A sum of squares for a Heisenberg magnet on an infinite stub chain

Site i has spin sᵢ and spin vector Sᵢ (ħ = 1). H is the sum of h over all shifts of the site numbers by multiples of 3. Enclose the ground-state energy per cell, e₀, for
  h = S₁·S₂ + 3S₁·S₃ + 2S₃·S₄, with all spins 1/2

Bounds are rounded outwards (lower ones down, upper ones up). Percentages come from the rounded numbers as printed.

The aim is to write the energy as a constant plus squares A†A, whose means cannot be negative. Write [i j] for 4Sᵢ·Sⱼ. For spins ½, [i j]² = 3 − 2[i j] and [i j][j k] + [j k][i j] = 2[i k]. H is unchanged by shifts. Average the ground state over them, and write ≃ between operators that then have equal means. Let K = 4h = [1 2] + 3[1 3] + 2[3 4], and take
  A₁ = 11 + 2[3 4] + [4 5] + 3[4 6]
    A₁² = 163 + 36[3 4] + 20[4 5] + 48[4 6] + 4[3 5] + 12[3 6] + 6[5 6] ≃ 163 + 36[3 4] + 20[1 2] + 48[1 3] + 4[3 5] + 12[3 6] + 6[2 3]
  A₂ = 2[3 4] − 3[3 5] + 4[3 6]
    A₂² = 87 − 8[3 4] − 12[4 5] + 16[4 6] − 18[3 5] − 24[5 6] − 32[3 6] ≃ 87 − 8[3 4] − 12[1 2] + 16[1 3] − 18[3 5] − 24[2 3] − 32[3 6]
Let W = 14A₁² + 3A₂², and compare it with the energy term by term:
operator | coefficient in W | in 240K
[1 2] | 14·20 + 3·(−12) = 244 | 240
[1 3] | 14·48 + 3·16 = 720 | 720
[3 4] | 14·36 + 3·(−8) = 480 | 480
[3 5] | 14·4 + 3·(−18) = 2 | 0
[3 6] | 14·12 + 3·(−32) = 72 | 0
[2 3] | 14·6 + 3·(−24) = 12 | 0
1 | 14·163 + 3·87 = 2543 | 0
So 240K ≃ W − 2543 − 4[1 2] − 2[3 5] − 72[3 6] − 12[2 3]. As ⟨W⟩ ≥ 0 and each bracket is −3 or 1, 4e₀ ≥ (−2543 − 4 − 2 − 72 − 12)/240 = −2633/240 ≥ −10.9709.

For an upper bound, take the state, repeated every three sites, with
  the singlet S₁·S₃ = −3/4
  S₂ᶻ = 1/2
A bond between separate factors of the state gives ⟨Sᵢᶻ⟩⟨Sⱼᶻ⟩. This gives ⟨h⟩ = 3·(−3/4) = −9/4 = −2.25.

Hence −2.7428 ≤ e₀ ≤ −2.25, a gap of 22% of the trial energy's depth below the spectrum's mean (at 0). A ring of 12 sites gives −2.525 (uncertified).